Ground-state conditions that use the Hamiltonian: 6 electrons in 5 orbitals of the molecule O=CC=CS with its C3–C4 bond stretched to 2.65 Å

The molecule C₃H₄OS (SMILES O=CC=CS, with its heavy atoms numbered from the left), with its C3–C4 bond stretched from 1.34 to 2.65 Å. It lies in the xy plane. Bond lengths in Å: C2–C3 1.45. We keep 6 electrons in 5 localized RHF/6-31G orbitals, and freeze the other 40. Filled in the mean field: 1 = σ(C2–C3), 2 = sp(C4), 3 = πz(C2–C3). Empty: 4 = p(C3), 5 = σ*(C2–C3).

H = Σ h_pq E_pq + ½ Σ (pq|rs)(E_pq E_rs − δ_qr E_ps), where E_pq = a_p†a_q + b_p†b_q, and a and b annihilate up and down electrons. Our bounds are for this finite model, defined by these rounded integrals, with h_pq = h_qp, (pq|rs) = (qp|rs) = (rs|pq) and all others zero. All energies are in millihartree.
h11 = −2904, h22 = −2055, h33 = −2239, h44 = −2285, h55 = −1790, h12 = −10, h14 = 12, h15 = 181, h24 = −156, h25 = 33, h45 = 111
(11|11) = 706, (11|22) = 225, (11|33) = 490, (11|44) = 484, (11|55) = 640, (22|22) = 603, (22|33) = 239, (22|44) = 329, (22|55) = 218, (33|33) = 490, (33|44) = 473, (33|55) = 461, (44|44) = 599, (44|55) = 459, (55|55) = 632
(12|12) = 4, (13|13) = 58, (14|14) = 43, (15|15) = 149, (23|23) = 3, (24|24) = 56, (25|25) = 4, (34|34) = 25, (35|35) = 27, (45|45) = 32
(11|12) = −13, (11|14) = −30, (11|15) = −8, (11|24) = 68, (11|25) = −23, (11|45) = 13, (22|12) = 7, (22|14) = 22, (22|15) = −31, (22|24) = −92, (22|25) = 20, (22|45) = −16, (33|14) = −9, (33|15) = −68, (33|24) = 65, (33|25) = −10, (33|45) = 12, (44|12) = 7, (44|14) = 8, (44|15) = −109, (44|24) = 73, (44|25) = −6, (44|45) = 5, (55|12) = −11, (55|14) = −18, (55|15) = 22, (55|24) = 63, (55|25) = −23, (55|45) = 11
(12|14) = 11, (12|15) = −11, (12|24) = 2, (12|25) = −1, (12|45) = −8, (13|23) = 4, (13|34) = 6, (13|35) = −24, (14|15) = −8, (14|24) = 2, (14|25) = −5, (14|45) = −33, (15|24) = −20, (15|25) = −5, (15|45) = 3, (23|34) = 7, (23|35) = −3, (24|25) = −9, (24|45) = 3, (25|45) = 5, (34|35) = −5

We want to raise a lower bound on the energy E of the lowest singlet by using that it is an eigenstate, and not just any state. The variational 2-RDM (two-electron reduced density matrix) lower bound, or bootstrap, is a semidefinite program. Its unknowns are the one- and two-body moments (expectation values), and it minimizes ⟨H⟩ under conditions that the true state meets. The moments that it finds, the minimizer, need not be those of any state. They can be taken real, and averaged over spin rotations and the changes of orbitals' signs that leave H unchanged. They obey the sum rules ⟨N⟩ = 6, ⟨E_pq N⟩ = 6⟨E_pq⟩ and ⟨S²⟩ = 0, with ⟨b_p†a_q S₊⟩ = 0 since S₊ = Σ a_p†b_p annihilates a singlet. The usual conditions are ⟨O†O⟩ ≥ 0 for every O that removes two electrons (the P condition), adds two (Q) or moves one (G), and each splits into a singlet and a triplet block by the spin of O. We first tried the removal, attachment and spin-flip conditions below on top of P, Q and G, with thresholds just under the exact ones, but together they closed under 1% of the gap. So, to give them more to do, we start with P alone. At each step we try further conditions, going on to larger ones, up to a limit, if none gains much. We shortlist them by their results, and from that list keep the cheapest that gains at least three quarters as much as the best.

For orbital 1, say, α1 = a1†a1, β1 = b1†b1, α1′ = 1 − α1, n1 = E11, m1 = 2 − n1, S1 is its spin, and z1, s1 and d1 project on zero, single and double occupation. A configuration lists the number of electrons in each orbital. The upper bound comes from a trial state, here the lowest singlet eigenvector, at −8930.071. Its main configurations, with their weights rounded down, are 22200 97.7%, 22020 1.1%, 02202 0.50%, 20220 0.21%, 22011 0.15%, 21210 0.06%. Numbers are computed in floating point unless they are called proved. Proved bounds are rounded outwards. Unproved energies and gains can be off by 1 in their last digit, as we round them so that they add up. Working uses the printed numbers, an expectation value given without working uses the unrounded moments, and a 0 may be a small number rounded.

If O takes the state into sectors whose energies are all at least E + Δ, then ⟨O†[H, O]⟩ ≥ Δ⟨O†O⟩. With O a combination of single annihilators (removal) or creators (attachment), this is a matrix condition on the two-body moments, as in the extended Koopmans theorem. For spin flips, O is a combination of the a_p†b_q, and we add the same inequality for O†, which cancels the three-body terms.

We need proved thresholds Δ. The trial state proves E ≤ −8930.071, and P, Q and G prove these bounds on the neighbouring sectors, all rounded outwards.
Removing an electron gives a doublet, at least −8624.742. So removal energies are at least −8624.742 − (−8930.071) ≥ 305.
Adding an electron gives a doublet, at least −8823.821. So attachment energies are at least −8823.821 − (−8930.071) ≥ 106.
Flipping a spin gives a triplet, at least −8924.616. So spin-flip energies are at least −8924.616 − (−8930.071) ≥ 5.

Step 1. P alone gives −11665.829, which leaves a gap of 2735.758. We show a few of the moments, rounded, in units of 10⁻³. We mostly pick ones that differ a lot from the trial state's, or that a test below depends on.
moment | meaning | trial state | minimizer
m3 | holes in πz(C2–C3) | 26 | 2000
z2 | sp(C4) empty | 2 | −1904
z3 | πz(C2–C3) empty | 13 | 1000
m1m2 | holes in σ(C2–C3) times holes in sp(C4) | 1 | 6603
S1·S2 | spin correlation of σ(C2–C3) and sp(C4) | 0 | −2139
E41 | an electron from σ(C2–C3) to p(C3) | 2 | −367
E42 | an electron from sp(C4) to p(C3) | 34 | −453
Against the trial state, the minimizer changes the terms of H that move no electrons by −2472.61. Among the others, it saves most on moving an electron from sp(C4) to p(C3) (−173.82), then an electron from σ(C2–C3) to p(C3) (−82.31).

The largest Δ at which each condition holds in the trial state is 350 for removal, 112 for attachment and 13 for spin flips, and in the minimizer 958, −165 and −1. That leaves out the eigenvectors of the right-hand side's matrix with eigenvalues under 0.0001.

At each step we search separately for broken removal, attachment and spin-flip inequalities, and reserve up to two numbered tests for them in this step, and up to one in each later step, even if other kinds of test promise more. To find the other numbered tests, we scan thousands of simple inequalities at the minimizer, and pick a few that it breaks, favouring short ones with a large estimated gain.

(1) This tests the energy of adding an electron to πz(C2–C3), with O = a3†. We write out the commutator's largest terms, with the moments as plain numbers, and add the others last.
⟨O†[H, O]⟩ = ⟨−490 z3 − 230.5 m1m3 − 176 m3 − 118.75 m2m3 + 65 E42m3 + 230.25 m3n4 − 68 E51m3 + …⟩ = −490(1) − 230.5(−1.8987) − 176(1.9999) − 118.75(−1.8445) + 65(−0.9067) + 230.25(0.2379) − 68(−0.1931) + 11.78 ≈ −164.55
⟨O†O⟩ = ⟨½ m3⟩ = 0.9999
With Δ = 106, ⟨O†[H, O]⟩ − Δ⟨O†O⟩ = −164.55 − 106(0.9999) ≈ −270.54, which is impossible. The trial state gives 2.41.

(2) X = m1 − 2 m2 takes integer values, so X² ≥ X.
⟨X⟩ = ⟨m1 − 2 m2⟩ = −949 − 2(−922) = 895
⟨X²⟩ = ⟨m1 + 4 m2 + 2 z1 + 8 z2 − 4 m1m2⟩ = −949 + 4(−922) + 2(−1944) + 8(−1904) − 4(6603) = −50169
⟨½X(X − 1)⟩ = ½(−50169) − ½(895) = −25532, which is impossible. The trial state gives 32.

Erdahl's T1 condition is ⟨O†O + OO†⟩ ≥ 0 for any sum O of products of three annihilators. The three-body terms cancel. T2 is like T1, but for products of a creator followed by two annihilators. Three sets in braces give the orbitals for each of O's three factors. Doublet or quartet limits O to that spin.
A condition's cost is its number of Lagrange multipliers: one for an equation or inequality, and r(r + 1)/2 for each spin block with r rows, which makes 1000 for P, Q and G. Its least eigenvalue is that of its matrix at the current minimizer, in the moments' units, with a row for each distinct product of operators. Its gain is the rise in the bound when we add it and solve again.
To search for good orbitals for a type of condition, we estimate the gains of many choices, solve with up to three of the most promising, and list the best. Other candidates may just take the orbitals of a numbered test. In all we solve with 15 conditions, and list 12.
condition | cost | least eigenvalue | gain
(2) alone | 1 | – | 1451.804
(1) alone | 1 | – | 486.848
doublet T1 on {2}{2}{1,3,4} | 6 | −1940 | 1318.855
T2 on {2}†{1}{1,5} | 7 | −5714 | 1613.467
removal energies ≥ 305 | 15 | – | 0.000
attachment energies ≥ 106 | 15 | – | 645.862
(2) for every choice of orbitals | 20 | – | 1748.136
triplet Q | 55 | −500 | 1684.268
singlet Q | 120 | −1999 | 2632.461
spin-flip energies ≥ 5 | 325 | – | 310.652
triplet G | 325 | −2999 | 2600.789
singlet G | 325 | −5998 | 2715.023
We keep singlet Q, and the gap falls to 103.297.

Step 2.
moment | meaning | trial state | minimizer
m3 | holes in πz(C2–C3) | 26 | 792
S1·S2 | spin correlation of σ(C2–C3) and sp(C4) | 0 | 453
S1·S4 | spin correlation of σ(C2–C3) and p(C3) | 0 | −269
E41 | an electron from σ(C2–C3) to p(C3) | 2 | −40
E42E21 | electrons from sp(C4) to p(C3) and from σ(C2–C3) to sp(C4) | 0 | 1443

(3) This tests the energy of flipping a spin in σ(C2–C3) and sp(C4), with O = a1†b2 + 5 a2†b2.
⟨[O†, [H, O]]⟩ = ⟨−(4981/6) E42E21 + (11461/3) S2·S4 + 1635 E42m3 + 1712 E42m1 + (1138/3) E41m2 + 191.75 m1m2 + 502.5 E51E42 + …⟩ = −(4981/6)(1.4426) + (11461/3)(−0.1676) + 1635(0.3879) + 1712(−0.3315) + (1138/3)(1.4456) + 191.75(1.8217) + 502.5(0.6757) + (−409.91) ≈ −943.89
⟨O†O + OO†⟩ = ⟨½ m1 + (51/2) m2 − 50 z2 − ½ m1m2 + ⅔ S1·S2 − 5 E21 + 10 m2E21⟩ = −0.508
With Δ = 5, ⟨[O†, [H, O]]⟩ − Δ⟨O†O + OO†⟩ = −943.89 − 5(−0.508) = −941.35, which is impossible. The trial state gives 31.14.

(4) The spin of p(C3) can couple to σ(C2–C3) only while that holds one electron, and S1·S4 is −¾ in a singlet and ¼ in a triplet. So S1·S4 ≥ −¾ s1.
⟨¾ s1 + S1·S4⟩ = ¾(−6) + (−269) = −273.5, which is impossible. The trial state gives 0.6.

We can ask that a few orbitals have a positive reduced density matrix, with only the electron numbers and spins that the other orbitals can complete. Its higher moments are new unknowns, shared with any other condition on those orbitals. The stability condition is ⟨[O†, [H, O]]⟩ ≥ 0 for every combination O of the E_pq, which keeps N and S and so can't lower the energy. A density matrix has a row for each allowed state. Higher moments are chosen to make the least eigenvalue as large as possible, even where kept conditions share them.
We solve with 14 conditions, and list 12.
condition | cost | least eigenvalue | gain
(3) alone | 1 | – | 46.761
T2 on {1}†{2}{1,4} | 13 | −964 | 80.680
removal energies ≥ 305 | 15 | – | 18.577
attachment energies ≥ 106 | 15 | – | 16.285
density matrix of {1,4} | 15 | −132 | 16.957
(4) for every choice of orbitals | 20 | – | 47.745
doublet T1 on {3}{4,5}{1,4,5} | 36 | −459 | 85.482
triplet Q | 55 | −462 | 89.990
stability condition | 325 | – | 0.000
triplet G | 325 | −422 | 93.429
singlet G | 325 | −1272 | 99.675
spin-flip energies ≥ 5 | 325 | – | 69.382
The last addition has raised the gain of removal energies ≥ 305 from 0.000 to 18.577. We keep T2 on {1}†{2}{1,4}, and the gap falls to 22.617.

Step 3.
moment | meaning | trial state | minimizer
m3 | holes in πz(C2–C3) | 26 | 78
n4 | electrons in p(C3) | 31 | 91
E51m2 | an electron from σ(C2–C3) to σ*(C2–C3), times holes in sp(C4) | 1 | 196
E51E42 | electrons from σ(C2–C3) to σ*(C2–C3) and from sp(C4) to p(C3) | 42 | 560
E53E31 | electrons from πz(C2–C3) to σ*(C2–C3) and from σ(C2–C3) to πz(C2–C3) | 1 | −123
With K = n4 + n5 electrons excited, ⟨K(K − 1)⟩/⟨K⟩ would be 1 for double excitations alone. It is 1.00 in the trial state and 2.43 in the minimizer, whose excitations come in larger bunches.

(5) This tests the energy of flipping a spin in πz(C2–C3), with O = a3†b3.
⟨[O†, [H, O]]⟩ = ⟨64 E53E31 − (56/3) E43E32 − 32 E51m3 + (28/3) E42m3 + (464/3) S1·S3 + 8 E53E32 − (32/3) E23E31 + …⟩ = 64(−0.1227) − (56/3)(0.3188) − 32(−0.109) + (28/3)(0.3178) + (464/3)(0.0035) + 8(−0.0671) − (32/3)(−0.041) + 0.12 ≈ −6.79
⟨O†O + OO†⟩ = ⟨m3 − 2 z3⟩ = −0.0123
With Δ = 5, ⟨[O†, [H, O]]⟩ − Δ⟨O†O + OO†⟩ = −6.79 − 5(−0.0123) ≈ −6.73, which is impossible. The trial state gives 0.

(6) This tests the amplitude for moving an electron from σ(C2–C3) to σ*(C2–C3) with the Q operators u = a1†b2†, v = a2†b5† and w = b2†a5†.
⟨u†u⟩ = ⟨α1′β2′⟩ = 10
⟨v†v⟩ = ⟨α2′β5′⟩ = ⟨α2′ − α2′β5⟩ = 9 − 10 = −1, which is already impossible
⟨w†w⟩ = ⟨β2′α5′⟩ = ⟨β2′ − β2′α5⟩ = 9 − 10 = −1, which is already impossible
⟨u†v⟩ = ⟨a2†b5†b2a1⟩ = 30
⟨u†w⟩ = ⟨a5†a1β2′⟩ = 34
⟨v†w⟩ = ⟨−a2†b5†b2a5⟩ = −3
For O = u − v − w, ⟨O†O⟩ = 10 + (−1) + (−1) − 2(30) − 2(34) + 2(−3) = −126, which is impossible. The trial state gives 5.1.

We solve with 13 conditions, and list 10.
condition | cost | least eigenvalue | gain
(5) alone | 1 | – | 2.392
(6) alone | 1 | – | 2.994
T2 on {1,5}†{3}{4} | 13 | −85 | 4.507
attachment energies ≥ 106 | 15 | – | 5.468
removal energies ≥ 305 | 15 | – | 0.000
doublet T1 on {3}{5}{1,2,4,5} | 28 | −110 | 8.259
triplet Q | 55 | −132 | 10.489
triplet G | 325 | −82 | 12.823
singlet G | 325 | −319 | 20.156
spin-flip energies ≥ 5 | 325 | – | 5.024
The last addition has cut the gain of removal energies ≥ 305 from 18.577 to 0.000. We keep singlet G, and the gap falls to 2.461.

Step 4. The unit is now 10⁻⁴.
moment | meaning | trial state | minimizer
d5 | σ*(C2–C3) doubly occupied | 55 | 81
m3n5 | holes in πz(C2–C3) times electrons in σ*(C2–C3) | 49 | 181
n4n5 | electrons in p(C3) times electrons in σ*(C2–C3) | 29 | 150
S3·S5 | spin correlation of πz(C2–C3) and σ*(C2–C3) | 0 | 23
E51² | a pair from σ(C2–C3) to σ*(C2–C3) | −1421 | −1547
Against the trial state, the minimizer changes the terms of H that move no electrons by +3.99. Among the others, it saves most on moving a pair from σ(C2–C3) to σ*(C2–C3) (−1.89), then an electron from σ(C2–C3) to σ*(C2–C3) (−1.05), then a pair from sp(C4) to p(C3) (−0.98).
⟨K(K − 1)⟩/⟨K⟩ is 1.53, against 1.00 in the trial state.

(7) W = S4·S5 − 2 S3·S5 vanishes unless σ*(C2–C3) has an unpaired electron. If only orbital 4 has one too, W ≥ −¾, and if only 3 has, W ≥ −½. If both have, W is −¼ in the quartet and ¼ ± ½√7 in the doublets. So, rounding down, W ≥ −(9/8) s5.
⟨(9/8) s5 + S4·S5 − 2 S3·S5⟩ = (9/8)(−6) + (−8) − 2(23) ≈ −61, which is impossible. The trial state gives 12.6. Mixing in 61/73.6 ≈ 83% of the trial state would repair it, so alone it can close at most that much of the gap.

We solve with 9 conditions, and list 8.
condition | cost | least eigenvalue | gain
(7) alone | 1 | – | 0.289
doublet T1 on {3}{5}{1,4} | 10 | −48 | 0.586
T2 on {3,5}†{3}{5} | 13 | −51 | 0.347
attachment energies ≥ 106 | 15 | – | 0.000
removal energies ≥ 305 | 15 | – | 0.000
triplet Q | 55 | −15 | 0.561
triplet G | 325 | −45 | 1.321
spin-flip energies ≥ 5 | 325 | – | 0.000
We keep triplet G, and the gap falls to 1.140.

Step 5.
moment | meaning | trial state | minimizer
m1m2 | holes in σ(C2–C3) times holes in sp(C4) | 6 | 38
m1n5 | holes in σ(C2–C3) times electrons in σ*(C2–C3) | 214 | 241
n4n5 | electrons in p(C3) times electrons in σ*(C2–C3) | 29 | 74
E41² | a pair from σ(C2–C3) to p(C3) | −503 | −650
E54² | a pair from p(C3) to σ*(C2–C3) | 78 | 107
⟨K(K − 1)⟩/⟨K⟩ is 1.21, against 1.00 in the trial state.

(8) This tests the amplitude for moving a pair from p(C3) to σ*(C2–C3) with the T1 operators u = a1a5b5, v = a1b1a5, w = a1a4b4 and x = a3b3a5, writing (u,v) for ⟨u†v + vu†⟩.
(u,u) = ⟨α1α5β5 + α1′α5′β5′⟩ = ⟨α1′ − α1′α5 − α1′β5 + α5β5⟩ = 66 − 61 − 59 + 62 = 8
(v,v) = ⟨α1β1α5 + α1′β1′α5′⟩ = ⟨α5 + α1′β1′ − α1′α5 − β1′α5⟩ = 71 + 64 − 61 − 59 = 15
(w,w) = ⟨α1α4β4 + α1′α4′β4′⟩ = ⟨α1′ − α1′α4 − α1′β4 + α4β4⟩ = 66 − 18 − 19 + 153 = 182
(x,x) = ⟨α3β3α5 + α3′β3′α5′⟩ = ⟨α5 + α3′β3′ − α3′α5 − β3′α5⟩ = 71 + 140 − 18 − 18 = 175
(u,v) = ⟨b5†b1α1′ − b5†b1α5⟩ = −3 − (−5) = 2
(u,w) = ⟨a5†b5†b4a4⟩ = 54
(u,x) = ⟨−a1†b5†b3a3⟩ = −4
(v,w) = ⟨−a4†b4†b1a5⟩ = 0
(v,x) = ⟨a3†b3†b1a1⟩ = 61
(w,x) = 0
For O = 5u − 3v − w + x, (O,O) = 25(8) + 9(15) + 182 + 175 − 30(2) − 10(54) + 10(−4) + 6(0) − 6(61) − 2(0) = −314, which is impossible. The trial state gives 110. So alone it can close at most 314/424 ≈ 74% of the gap.

Braces limit O to some orbitals.
We solve with 11 conditions, and list 9.
condition | cost | least eigenvalue | gain
(8) alone | 1 | – | 0.241
(8) with any coefficients | 10 | −9.4 | 0.281
doublet T1 on {3}{5}{1,4} | 10 | −4.5 | 0.063
removal energies ≥ 305 | 15 | – | 0.000
attachment energies ≥ 106 | 15 | – | 0.000
doublet T1 on {1,4,5} | 36 | −8.9 | 0.414
T2 on {1,2}†{1}{4,5} | 46 | −6.8 | 0.112
triplet Q | 55 | −6.0 | 0.268
spin-flip energies ≥ 5 | 325 | – | 0.003
We keep doublet T1 on {1,4,5}, and the gap falls to 0.726.

How much does the threshold matter? The least attachment energy, from the sectors' lowest eigenvalues, is 107.1. We impose the attachment condition with several thresholds, valid or not.
Δ | bound at the start | with our other additions
6 | −11332.969 | −8930.797
106 | −11019.967 | −8930.797
116 | −10984.247 | −8930.770
141 | −10896.931 | −8926.765
211 | −10668.141 | over 100 above the trial state
From Δ = 141 on, a result lies above the trial state's −8930.071. So a threshold that is only guessed can give a false bound.

T2′ extends T2 by letting each of its two squares add its own single annihilators, on any of the same orbitals, to O.
Our five additions cost 819. Leaving out each addition in turn would lose 7.799, 0.026, 7.771, 1.566 and 0.414. For comparison, P, Q and G leave 0.884 alone, or 0.001 with all of T2′.

For the conditions that we kept, the Lagrange multipliers write H as a constant plus terms with nonnegative expectation values (a sum-of-squares certificate, too long to print). Rounding them and the trial state, checking in exact arithmetic and rounding the result outwards proves −8930.797 ≤ E ≤ −8930.071.
Evaluating the certificate in the trial state shows where the remaining gap is, rounded so as to add up: 0.062 in P, 0.122 in singlet Q, 0.041 in T2 on {1}†{2}{1,4}, 0.257 in singlet G, 0.125 in triplet G and 0.119 in doublet T1 on {1,4,5}.